Casimir inequalities for the spin-(½, 1, ½) Heisenberg trimerized chain

Each cell n ∈ ℤ has spins aₙ, bₙ and cₙ of lengths ½, 1 and ½ (ħ = 1), and

H = Σₙ [2 (aₙ·bₙ + bₙ·cₙ) + 3 cₙ·aₙ₊₁].

Bound the ground-state energy per cell, e, in exact rationals by adding angular momenta.

Bounds and percentage ranges are rounded outwards (lower ends down, upper ends up), but a fraction's decimal after ≈ is rounded to the nearest. The gap and percentages come from the printed bounds.

Averaged over n, let x = ⟨aₙ·bₙ + bₙ·cₙ⟩/2 and y = ⟨cₙ·aₙ₊₁⟩, so that e = 4x + 3y. A block here is two groups of spins, with one coupling inside each and one between them. The pairs in a group of total length A add up to [A(A + 1) − Σs(s + 1)]/2, and groups of lengths A ≥ B have a scalar product in [−B(A + 1), AB]. A block's lowest level, averaged over its images under the lattice's symmetries, is a linear inequality on the means, and a linear program combines these.

Single bonds give x ≥ −1 and y ≥ −3/4, so e ≥ −4 − 9/4 = −25/4 = −6.25.

Blocks of three spins:
- c₁·(b₁ + a₂) ≥ −½×(3/2 + 1), so x + y ≥ −5/4 (the last optimum had −7/4).
Then e = x + 3(x + y) ≥ −1 − 15/4 = −19/4 = −4.75. An optimal point is x = −1, y = −1/4. Such blocks of four, five or six gain nothing in x and y alone.

All two-group blocks of up to six among seven consecutive spins (ordered a₁, b₁, c₁, a₂, …), with 12 unknowns, stay at −19/4.

From above, take products of blocks in which two groups at full length are coupled to their least total spin. The projection theorem gives the moments, and a bond between blocks has their product. Periods of 1, 2 and 3 cells were searched.
- Single spins, repeated every two cells: point a₁, c₁, b₂ up and b₁, a₂, c₂ down. Then x = −1/2 and y = −1/4, so e ≤ −11/4 = −2.75.
- Pairs, repeated every two cells: couple b₁ with a₁ to total spin ½, pointing up, so that ⟨a₁·b₁⟩ = −1, ⟨bᶻ₁⟩ = 2/3 and ⟨aᶻ₁⟩ = −1/6; likewise b₂ with c₂, pointing down; couple c₁ with a₂ to a singlet, so that ⟨c₁·a₂⟩ = −3/4. Then x = (−2×1 + 2×0)/4 = −1/2 and y = (−3/4 − 1/36)/2 = −7/18, so e ≤ −19/6 ≈ −3.1667.
- Up to five spins, repeated every cell: couple a₁ + c₁ (spin 1) with b₁ to a singlet, so that, for example, ⟨a₁·b₁⟩ = −1. Then x = −1 and y = 0, so e ≤ −4.

Numerically, weighted clusters of 11 spins certify e ≥ −4.4319 (0.3 s for the best cluster tried), and a matrix-product state of bond dimension 32 certifies e ≤ −4.4252 (0.7 s). The gap between the rational bounds −19/4 and −4 is 0.750, about 17% of |e| ≈ 4.4252. By the numerical bounds, the rational lower bound's own error is 42 to 44% of that gap.

The matrix-product state has x = −0.8782 and y = −0.3042 (uncertified). Its excess over −19/4 is the sum of each inequality's slack times its multiplier:

inequality | slack | multiplier | product
x ≥ −1 | 0.1218 | 1 | 0.1218
x + y ≥ −5/4 | 0.0676 | 3 | 0.2028

These products, from the rounded means, add up to 0.3246.

With coupling J on the y bonds, e = 4x + Jy. The inequalities above give:

J | optimal x, y | e ≥
0 to 4 | −1, −1/4 | −4 − (1/4)J
4 to 8 | −1/2, −3/4 | −2 − (3/4)J